The best shape of cluster for the Emery model on the Cu₂O₃ ladder

Spin-½ holes move on an infinite one-dimensional lattice with sites A, B, C, D and E in each cell. A and B are copper, and the rest oxygen. Each cell's bonds, with the far end's cell offset in brackets, are of two types:
  α (Cu–O): A–C, B–D, C–A(1), D–B(1)
  β (Cu–O): A–E, B–E
Coordination numbers are 3 for A and B, and 2 for C, D and E.

  H = −Σ_bonds t T_ij + Σ_sites [U d_i + ε n_i],

with T_ij = Σ_σ (c†_iσ c_jσ + h.c.), n_i = n_i↑ + n_i↓ and d_i = n_i↑ n_i↓. Here t = 1; U = 8, ε = 0 on A and B; U = 3, ε = 4 on C, D and E. There are n = 2/5 holes per site, or 2 per cell, and e is the ground-state energy per site.

Which of these clusters of five sites gives the highest lower bound on e? Sites are named by position, so B1 is site B of cell 1.
  (a) A0 C0 E0 A1 C1
  (b) A0 C0 A1 C1 E1
  (c) A0 C0 E0 A1 E1
  (d) A0 B0 C0 E0 A1
  (e) C0 A1 B1 C1 E1
  (f) A0 B0 C0 D0 E0

Bounds are rounded outwards (lower ones down, upper ones up). Gaps come from the printed numbers.

Averaging a ground state over the lattice's symmetries keeps its energy and gives equivalent terms equal means. The equivalent sites are A ~ B and C ~ D. So if a cluster operator h has the same total coefficient, for each type of term, as one cell of H − μ Σ n_i, then 5e − 2μ = ⟨h⟩, which is at least the lowest level λ of h over all sectors of particle number and Sᶻ. Each bound has its own best μ, and a cluster's means refer to a mixture of the lowest states of h with the right density. A cell has four α bonds and two β bonds, so with the sites numbered as listed, equal weights are:
cluster | bonds | shape | weight of a bond (α, β) | of a site (A, C, E)
(a) | α 12 24 45, β 13 | path | 4/3, 2 | 1, 1, 1
(b) | α 12 23 34, β 35 | tree | 4/3, 2 | 1, 1, 1
(c) | α 12 24, β 13 45 | path | 2, 1 | 1, 2, 1/2
(d) | α 13 35, β 14 24 | path | 2, 1 | 2/3, 2, 1
(e) | α 12 24, β 25 35 | tree | 2, 1 | 1, 1, 1
(f) | α 13 24, β 15 25 | path | 2, 1 | 1, 1, 1

Upper bounds come from trial states. Uncorrelated sites, filled at random so as to minimize just the on-site terms, have energy 0. A Hartree–Fock state in a doubled cell (local spins up to 0.44, hardly any net spin) gives e ≤ −0.2619. Matrix-product states of bond dimension 16, 40 and 100 give e ≤ −0.2656, −0.2668 and −0.2670. A gap is the distance from a lower bound to −0.2670, relative to the energy 0.2670 gained over the uncorrelated sites.

Each bound is at its best μ. N lists the particle numbers in one optimal mixture, with uncertified probabilities.
cluster | equal weights | optimized weights | gap | N | seconds
(a) | −0.3920 | −0.3484 | 30% | 1 (0.023), 2 (0.955), 3 (0.021), others (0.001) | 0.1
(b) | −0.3808 | −0.3217 | 20% | 1 (0.01), 2 (0.98), 3 (0.01) | 0.1
(c) | −0.3483 | −0.3483 | 30% | 2 | <0.1
(d) | −0.3049 | −0.2991 | 12% | 2 (0.28), 3 (0.72) | 0.1
(e) | −0.3765 | −0.3258 | 22% | 1 (0.014), 2 (0.973), 3 (0.013) | <0.1
(f) | −0.4054 | −0.4054 | 52% | 2 | <0.1

Cluster (d) is best either way. Reweighting helps (b) most, by 0.0591.

The weights of (b), at μ = 1.22, round to
  h = −0.66 T_12 − 2 T_23 − 1.34 T_34 − 2 T_35 − 0.18 d_1 + 16.18 d_3 + 4.22 d_2 + 1.78 d_4 + 3 d_5 + 4.17 n_2 + 1.39 n_4 + 2.78 n_5 + 0.2 n_1 − 2.64 n_3.
With 0, 1, 2, … holes the lowest levels are about 0.00, −4.049, −4.048, −4.048, −3.50, −1.18, 2.07, 6.48, 12.58, 22.03, 36.80. The proved minimum gives e ≥ [−4.0488 + 1.22 × 2]/5 ≥ −0.3218. A separate certificate, not shown, has less rounded coefficients, and its own minimum over all particle numbers gives −0.3217.

For (d), at μ = −0.12, h is the sum over rows of the coefficient times the average of the operators.
operators | equal share | mean at equal shares (uncertified) | optimized coefficient, rounded
T_ij on α bonds, total −4:
  T_13 | 1/2 | 0.54 | −2.08
  T_35 | 1/2 | 0.55 | −1.92
T_ij on β bonds, total −2:
  T_14 | 1/2 | 0.42 | −1.08
  T_24 | 1/2 | 0.42 | −0.92
d_i on A and B, total 16:
  d_1 | 1/3 | 0.01 | 8.51
  d_2 | 1/3 | 0.0008 | 1.71
  d_5 | 1/3 | 0.01 | 5.78
n_i on A and B, total 0.24:
  n_1 | 1/3 | 0.85 | 0
  n_2 | 1/3 | 0.78 | 0.05
  n_5 | 1/3 | 0.87 | 0.19
The terms that leave no choice add 6 d_3 + 3 d_4 + 8.24 n_3 + 4.12 n_4.
The levels are about 0.00, −0.98, −1.253, −1.256, 0.12, 3.94, 8.57, 15.49, 23.34, 34.91, 50.20. The proved minimum gives e ≥ [−1.2560 − 0.12 × 2]/5 = −0.2992. A separate certificate with less rounded coefficients gives −0.2991. Equal weights let ⟨n_5⟩ exceed ⟨n_2⟩ by 0.09, and the optimum brings both to about 0.84.

The gap 0.0321 of (d) splits among the terms of H by the difference of their uncertified means:
term | coefficient per site | mean in the bound | in the best trial state | part of the gap
T_ij on α bonds | −0.8 | 0.51082 | 0.40164 | 0.0873
T_ij on β bonds | −0.4 | 0.43716 | 0.40701 | 0.0121
d_i on A and B | 3.2 | 0.00641 | 0.00245 | −0.0127
d_i on C and D | 1.2 | 0.00261 | 0.00133 | −0.0015
d_i on E | 0.6 | 0.00127 | 0.00149 | 0.0001
n_i on C and D | 1.6 | 0.11537 | 0.08573 | −0.0474
n_i on E | 0.8 | 0.09434 | 0.08704 | −0.0058

Two shapes can share H, each adding its own λ. Pairing (d) with (a), (b), (c), (e) or (f) gains nothing at this precision.

Result: −0.2991 ≤ e ≤ −0.2670, a gap of 12%. The lower bound comes from the separate certificate for cluster (d). The best mean-field energy found, −0.2619, is too high by 0.0051 to 0.0372.

With U set to zero, the optimized bounds become (a) −0.4650, (b) −0.4650, (c) −0.4650, (d) −0.4276, (e) −0.4650 and (f) −0.4650, so the lead is unchanged.